Bazley's bounds for two particles in a one-dimensional trap, with Rydberg-dressed repulsion

Two particles in ℝ have H = ½(p₁² + p₂² + r₁² + r₂²) + V in oscillator units, with V = 200/(64 + r⁶) at distance r. E is the lowest level with odd relative parity (as for polarized fermions) and an unexcited centre of mass.

Bounds are rounded outwards (lower ones down, upper ones up). Gaps come from the printed numbers.

Write the state as f(r) times the free r exp(−r²/4). On f, H = 2 + K + V, and means ⟨…⟩ have the weight r² exp(−r²/2). Here Krᵏ = k rᵏ − k(k + 1) rᵏ⁻², so Kr² = −6 + 2r². ⟨Krᵏ⟩ = 0 gives ⟨r²⟩ = 3, ⟨r⁴⟩ = 15, ⟨r⁶⟩ = 105, ⟨r⁸⟩ = 945 and ⟨r¹⁰⟩ = 10395.

K has eigenfunctions f₀ = 1 and f₁ = 1 − (1/3)r², at 0 and 2, and ⟨f₁²⟩ = ⟨1 − (2/3)r² + (1/9)r⁴⟩ = 1 − 2 + 5/3 = 2/3. If P projects on the first n, Schwarz's inequality gives Bazley's V ≥ P(PV⁻¹P)⁻¹P. K plus this smaller operator is an n × n matrix with all other levels untouched, so its levels are lower bounds. V⁻¹ = (64 + r⁶)/200 needs
⟨f₀|64 + r⁶|f₀⟩ = ⟨64 + r⁶⟩ = 64 + 105 = 169
⟨f₀|64 + r⁶|f₁⟩ = ⟨64 − (64/3)r² + r⁶ − (1/3)r⁸⟩ = 64 − 64 + 105 − 315 = −210
⟨f₁|64 + r⁶|f₁⟩ = ⟨64 − (128/3)r² + (64/9)r⁴ + r⁶ − (2/3)r⁸ + (1/9)r¹⁰⟩ = 2018/3.
Normalized, V⁻¹ ≈ [[0.8450, −1.286], [−1.286, 5.045]], which is inverted before rounding.
n = 1 gives the level 200/169 ≈ 1.183 < 2, so E − 2 ≥ 1.183.
For n = 2, inverting and adding K gives [[1.9335, 0.4929], [0.4929, 2.3238]], with lowest eigenvalue 2.12865 − √(0.19515² + 0.4929²) ≈ 1.599 < 4, so E − 2 ≥ 1.598.

Rayleigh–Ritz in the same functions gives upper bounds. Here are the bounds on E − 2, with gaps relative to V's shift of this level, about 1.66.
n | lower | upper | gap
1 | 1.183 | 2.213 | 62%
2 | 1.598 | 1.681 | 5.0%
4 | 1.615 | 1.660 | 2.7%
8 | 1.6554 | 1.6570 | 0.096%
16 | 1.656766 | 1.656841 | 0.0045%
32 | 1.65683816 | 1.65683892 | 4.6×10⁻⁵%
Inner projections and Rayleigh–Ritz on 24 powers of r, odd ones included (0.31 s), give 1.65683858 ≤ E − 2 ≤ 1.65683892. Altogether 3.65683858 ≤ E ≤ 3.65683892.